Exactly solvable pieces for the SU(3) Heisenberg model on the maple-leaf lattice with centred hexagons, J = (1/2, 1, 1, 1/3)

SU(3) spins, each with three colours, sit on the infinite maple-leaf lattice with centred hexagons. Its 2D cell has seven sites (A1 to A6, B), and A5(0,−1) is A5 shifted by (0,−1) cells. Each cell's 21 bonds form four symmetry classes:
class 1, J₁ = 1/2: A1–A3, A1–A4, A2–A5(0,−1), A2–A6(0,−1), A3–A4, A5–A6 (making triangles)
class 2, J₂ = 1: A1–A2, A3–A6, A4–A5(1,0) (making dimers)
class 3, J₃ = 1: A1–A5(1,0), A1–A6(0,−1), A2–A3, A2–A4(−1,−1), A3–A5, A4–A6 (making hexagons)
class 4, J₄ = 1/3: A1–B(1,0), A2–B, A3–B, A4–B(1,1), A5–B, A6–B(1,1) (spokes, making six-arm stars)
H = Σ J Pᵢⱼ counts each bond once, and Pᵢⱼ swaps two sites' colours. Bound the ground-state energy per site, e.

Decimal bounds are rounded outwards (lower ones down, upper ones up). Gaps and percentages come from the printed numbers.

Let pₖ be the mean of ⟨P⟩ over class k. The classes have 6/7, 3/7, 6/7 and 6/7 bonds per site, so e = (3/7)p₁ + (3/7)p₂ + (6/7)p₃ + (2/7)p₄. An operator inequality on a small piece, averaged over its symmetry copies, constrains p₁, p₂, p₃ and p₄ in any state. Minimizing e under such constraints gives a lower bound. A piece's sites are numbered as listed. The sum C of all swaps within a set equals Σ (column − row) over the boxes of its Young diagram, which has at most three rows, and subsets' diagrams combine by the Littlewood–Richardson rule. Diagrams are given by row lengths, in the order of the C terms.

Single bonds allow −1 ≤ p₁, p₂, p₃, p₄ ≤ 1, so e ≥ −2, with the optimum p = (−1, −1, −1, −1).

Stars.
(a) On the four-arm star {A1, A2, A5(1,0), A6(0,−1), B(1,0)}, P₁₂+P₁₃+P₁₄+P₁₅ = C(1…5) − C(2…5) has minimum −2, at [2,2,1] [2,2] (C = −2, 0) and [3,1,1] [3,1] (C = 0, 2), and next −1, at [4,1] [4] (C = 5, 6). Its bonds 1–2 (class 2), 1–3, 1–4 (class 3) and 1–5 (class 4) give p₂ + 2p₃ + p₄ ≥ −2, which the last optimum's −4 violates.
(b) On the five-arm star {A1, A2, A3, A4, A5(1,0), A6(0,−1)}, P₁₂+P₁₃+P₁₄+P₁₅+P₁₆ = C(1…6) − C(2…6) has minimum −2, at [3,2,1] [3,2] (C = 0, 2) and [4,1,1] [4,1] (C = 3, 5), and next −1, for example at [2³] [2,2,1] (C = −3, −2). Its bonds 1–3, 1–4 (class 1), 1–2 (class 2) and 1–5, 1–6 (class 3) give 2p₁ + p₂ + 2p₃ ≥ −2, which the last optimum's −5 violates.
(c) On the six-arm star {A1, A2, A3, A4, A5(1,0), A6(0,−1), B(1,0)}, P₁₂+P₁₃+P₁₄+P₁₅+P₁₆+P₁₇ = C(1…7) − C(2…7) has minimum −2, at [3,3,1] [3,3] (C = 1, 3), [4,2,1] [4,2] (C = 3, 5) and [5,1,1] [5,1] (C = 7, 9), and next −1. Its bonds 1–3, 1–4 (class 1), 1–2 (class 2), 1–5, 1–6 (class 3) and 1–7 (class 4) give 2p₁ + p₂ + 2p₃ + p₄ ≥ −2, which the last optimum's −6 violates.
By (a), (b) and (c), e = (3/14)(p₂ + 2p₃ + p₄) + (1/7)(2p₁ + p₂ + 2p₃) + (1/14)(2p₁ + p₂ + 2p₃ + p₄) ≥ −3/7 − 2/7 − 1/7 = −6/7, now at p = (0, 0, −1, 0).

Simplices gain nothing, as p = (0, 0, −1, 0) still satisfies all 3 inequalities kept for these pieces, which aren't listed here.

Complete multipartite pieces.
(d) On the square {A1, A2, A3, A6(0,−1)} (opposite corners first), P₁₃+P₁₄+P₂₃+P₂₄ = C(1…4) − C(3,4) − C(1,2) has minimum −2, at [2,1,1] [2] [1,1] (C = −2, 1, −1) and [2,2] [2] [2] (C = 0, 1, 1), up to swapping like groups of sites, and next 0, for example at [2,1,1] [1,1] [1,1] (C = −2, −1, −1). Its bonds 1–3, 2–4 (class 1) and 1–4, 2–3 (class 3) give 2p₁ + 2p₃ ≥ −2, which the last optimum's −2 just meets.
They gain nothing, as p = (0, 0, −1, 0) still satisfies all 4 inequalities kept for these pieces. The others aren't listed here.

Pieces with weighted inner bonds gain nothing, as p = (0, −1/3, −5/6, 0) has the same energy and satisfies the earlier ones and all 125 inequalities kept for these pieces, which aren't listed here.

Trial states give upper bounds.
A group of n sites, antisymmetrized in n colours, has P = −1 inside. Between groups of n and m sites with s colours in common, ⟨P⟩ = s/(nm).
Colour {A1, A2} with 1,2, {A3, A5} with 2,3, {A4, A6} with 1,3 and {B} with 1, and repeat in every cell. Then p₁ = 1/4, p₂ = (−1 + 2 × 1/4)/3 = −1/6, p₃ = (2 × (−1) + 4 × 1/4)/6 = −1/6 and p₄ = (2 × 0 + 4 × 1/2)/6 = 1/3, so e ≤ −1/84 < −0.0119.
Colour {A1, A5(1,0), A6(0,−1)} with 1,2,3, {A2, A5(0,−1), A4(−1,−1)} with 1,2,3, {A3, A4, A6} with 1,2,3, {B} with 1, {A1(0,1), A2(0,1), A3(0,1)} with 1,2,3 and {B(0,1)} with 1, and repeat by (1,2) and (1,0). Then p₁ = (3 × (−1) + 9 × 1/3)/12 = 0, p₂ = (3 × (−1) + 3 × 1/3)/6 = −1/3, p₃ = (5 × (−1) + 7 × 1/3)/12 = −2/9 and p₄ = 1/3, so e ≤ −5/21 < −0.2380.
Random colours have e = 2/3, and the second state gains 19/21 on that.

Each row keeps the pieces above it, except in the last column. Gaps run from the exact fractions above to the −5/21 of the second state, relative to that gain.
pieces added | inequalities kept for these pieces (the strongest for each left side) | e ≥ | gap | e ≥ from these and single bonds
single bonds | 8 | −2.0000 | 195% | −2.0000
stars | 29 | −0.8572 | 68% | −0.8572
simplices | 3 | −0.8572 | 68% | −2.0000
complete multipartite pieces | 4 | −0.8572 | 68% | −1.2858
pieces with weighted inner bonds | 125 | −0.8572 | 68% | −1.0658
The last column also rests on:
  2p₃ + 2p₄ ≥ −2, from equal weights on the square {A1, A3(1,0), A5(1,0), B(1,0)} (opposite corners first)
  −p₁ + 2p₂ + 2p₃ ≥ −3, from weights 2 (1–2, 1–3) and −1 (2–3) on the triangle {A1, A2, A6(0,−1)}
  3p₁ + p₂ + 4p₃ ≥ −4, from weights 2 (3–4, 3–5) and 1 (1–2, 1–3, 1–4, 1–5) on the 5-site piece {A1, A5(1,0), A2, A3, A6(0,−1)}
  p₁ + 3p₂ + p₃ + 3p₄ ≥ −4, from weights 2 (3–4, 3–5) and 1 (1–2, 1–3, 1–4, 1–5) on the 5-site piece {A1, A2, A5(1,0), A4, B(1,0)}
  2p₁ + p₂ + 2p₃ + 3p₄ ≥ −3, from weights 1 (1–2, 1–3, 1–4, 1–5, 1–6, 1–7, 5–6, 5–7) on the 7-site piece {A1, A2, A3, A4, B(1,0), A5(1,0), A6(0,−1)}
  for complete multipartite pieces, e = (3/7)p₂ + (1/7)p₃ + (3/14)(2p₁ + 2p₃) + (1/7)(2p₃ + 2p₄) ≥ −3/7 − 1/7 − 3/7 − 2/7 = −9/7
  for pieces with weighted inner bonds, e = (46/441)(−p₁ + 2p₂ + 2p₃) + (17/147)(3p₁ + p₂ + 4p₃) + (2/441)(p₁ + 3p₂ + p₃ + 3p₄) + (40/441)(2p₁ + p₂ + 2p₃ + 3p₄) ≥ −46/147 − 68/147 − 8/441 − 40/147 = −470/441
Of the inequalities kept in all rows together, 152 aren't printed above, as no bound in the table needs them.

So −0.8572 ≤ e ≤ −0.2380. The second state leaves slack 14/9 in (a), 11/9 in (b) and 14/9 in (c). Multiplied by 3/14, 1/7 and 1/14, that is 54%, 28% and 18% of the gap of 13/21.

Varying J₁ alone also uses:
  p₂ + 2p₃ ≥ −2, from equal weights on the three-arm star {A1, A2, A5(1,0), A6(0,−1)}
The bound is then a broken line:
J₁ | optimal p | e ≥
0 to 1 | (0, −1, −1/2, 0) | −6/7
1 to 2 | (−1, 0, 0, 0) | −(6/7)J₁